The bottom of a frustrated band on an infinite decorated chain of four sites per cell

The operator cᵢ† puts a particle on site i. H is the sum of h over all shifts of the site numbers by multiples of 4. Enclose the lowest one-particle energy E₀ for
  (a) h = (2c₁†c₃ − c₂†c₄ − c₃†c₄ + c₃†c₇ + c₄†c₅ − c₄†c₆ + h.c.) − c₁†c₁ + c₂†c₂ + 2c₃†c₃ + c₄†c₄
  (b) h = (−2c₁†c₃ + c₂†c₄ − 2c₃†c₄ − c₃†c₇ + c₄†c₅ + c₄†c₆ + h.c.) + 2c₁†c₁ − c₃†c₃
  (c) h = (c₁†c₃ − 2c₂†c₄ + 2c₃†c₄ − 2c₃†c₇ + c₄†c₅ + 2c₄†c₆ + h.c.) + c₁†c₁ + c₄†c₄
  (d) h = (−c₁†c₃ − 2c₂†c₄ − 2c₃†c₄ + c₃†c₇ − 2c₄†c₅ − 2c₄†c₆ + h.c.)

Bounds are rounded outwards (lower ones down, upper ones up). Percentages come from the rounded numbers as printed.

(a) For amplitudes that gain a phase z = exp(ik) per cell, H becomes
  [−1, 0, 2, z⁻¹]
  [0, 1, 0, −1 − z⁻¹]
  [2, 0, 2 + z + z⁻¹, −1]
  [z, −1 − z, −1, 1]
Making every hopping negative can only lower E₀, as replacing ψ by |ψ| shows. The least ratio Hψ/ψ of any positive ψ is then a lower bound (Barta). With all hoppings negative and z = 1, (7, 2, 6, 4) goes to (−23, −6, −18, −13), so E₀ ≥ −23/7 ≥ −3.29.

With the true signs, and x = cos k in [−1, 1], the leading minors of H + 2.6 are
  1.6
  5.76
  11.52x + 12.096 ≥ 0.576, least at x = −1
  −6.4x² + 6.752x + 14.5056 ≥ 1.3536, least at x = −1
The last is never negative and the others are positive, so by Sylvester's criterion E₀ ≥ −2.6. But det(H + 2.5) = −6x² + 4.25x + 7.1875 is −3.0625 at x = −1, so a level lies below −2.5.

Hence −2.6 ≤ E₀ ≤ −2.5, a gap of 3.1% of the upper bound's depth below the spectrum's mean (at 3/4). Numerically (uncertified) E₀ ≈ −2.5712, so the upper bound has 71% of the slack.

(b) Now H(z) is
  [2, 0, −2, z⁻¹]
  [0, 0, 0, 1 + z⁻¹]
  [−2, 0, −1 − z − z⁻¹, −2]
  [z, 1 + z, −2, 0]
With all hoppings negative and z = 1, (3, 2, 8, 5) goes to (−15, −10, −40, −23), so E₀ ≥ −5.

With the true signs, the leading minors of H + 4.5 are
  6.5
  29.25
  −58.5x + 84.375 ≥ 25.875, least at x = 1
  26x² − 229.75x + 209.4375 ≥ 5.6875, least at x = 1
So E₀ ≥ −4.5. But det(H + 4.4) = 25.6x² − 213.728x + 180.7136 is −7.4144 at x = 1, so a level lies below −4.4.

Hence −4.5 ≤ E₀ ≤ −4.4, a gap of 2.2% of the upper bound's depth below the spectrum's mean (at 1/4). Numerically E₀ ≈ −4.4582, so the upper bound has 58% of the slack.

(c) Now H(z) is
  [1, 0, 1, z⁻¹]
  [0, 0, 0, −2 + 2z⁻¹]
  [1, 0, −2z − 2z⁻¹, 2]
  [z, −2 + 2z, 2, 1]
With all hoppings negative and z = 1, (2, 3, 6, 4) goes to (−8, −16, −34, −22), so E₀ ≥ −17/3 ≥ −5.67.

With the true signs, the leading minors of H + 4.8 are
  5.8
  27.84
  −111.36x + 128.832 ≥ 17.472, least at x = 1
  −185.6x² − 207.168x + 398.1056 ≥ 5.3376, least at x = 1
So E₀ ≥ −4.8. But det(H + 4.7) = −182.4x² − 184.492x + 355.3441 is −11.5479 at x = 1, so a level lies below −4.7.

Hence −4.8 ≤ E₀ ≤ −4.7, a gap of 1.9% of the upper bound's depth below the spectrum's mean (at 1/2). Numerically E₀ ≈ −4.7696, so the upper bound has 70% of the slack.

(d) Now H(z) is
  [0, 0, −1, −2z⁻¹]
  [0, 0, 0, −2 − 2z⁻¹]
  [−1, 0, z + z⁻¹, −2]
  [−2z, −2 − 2z, −2, 0]
With all hoppings negative and z = 1, (2, 3, 3, 4) goes to (−11, −16, −16, −22), so E₀ ≥ −11/2 = −5.5.

With the true signs, the leading minors of H + 5 are
  5
  25
  50x + 120 ≥ 70, least at x = −1
  −80x² − 102x + 208 ≥ 26, least at x = 1
So E₀ ≥ −5. But det(H + 4.9) = −78.4x² − 105.582x + 176.3101 is −7.6719 at x = 1, so a level lies below −4.9.

Hence −5 ≤ E₀ ≤ −4.9, a gap of 2.0% of the upper bound's depth below the spectrum's mean (at 0). Numerically E₀ ≈ −4.9236, so the lower bound has 76% of the slack.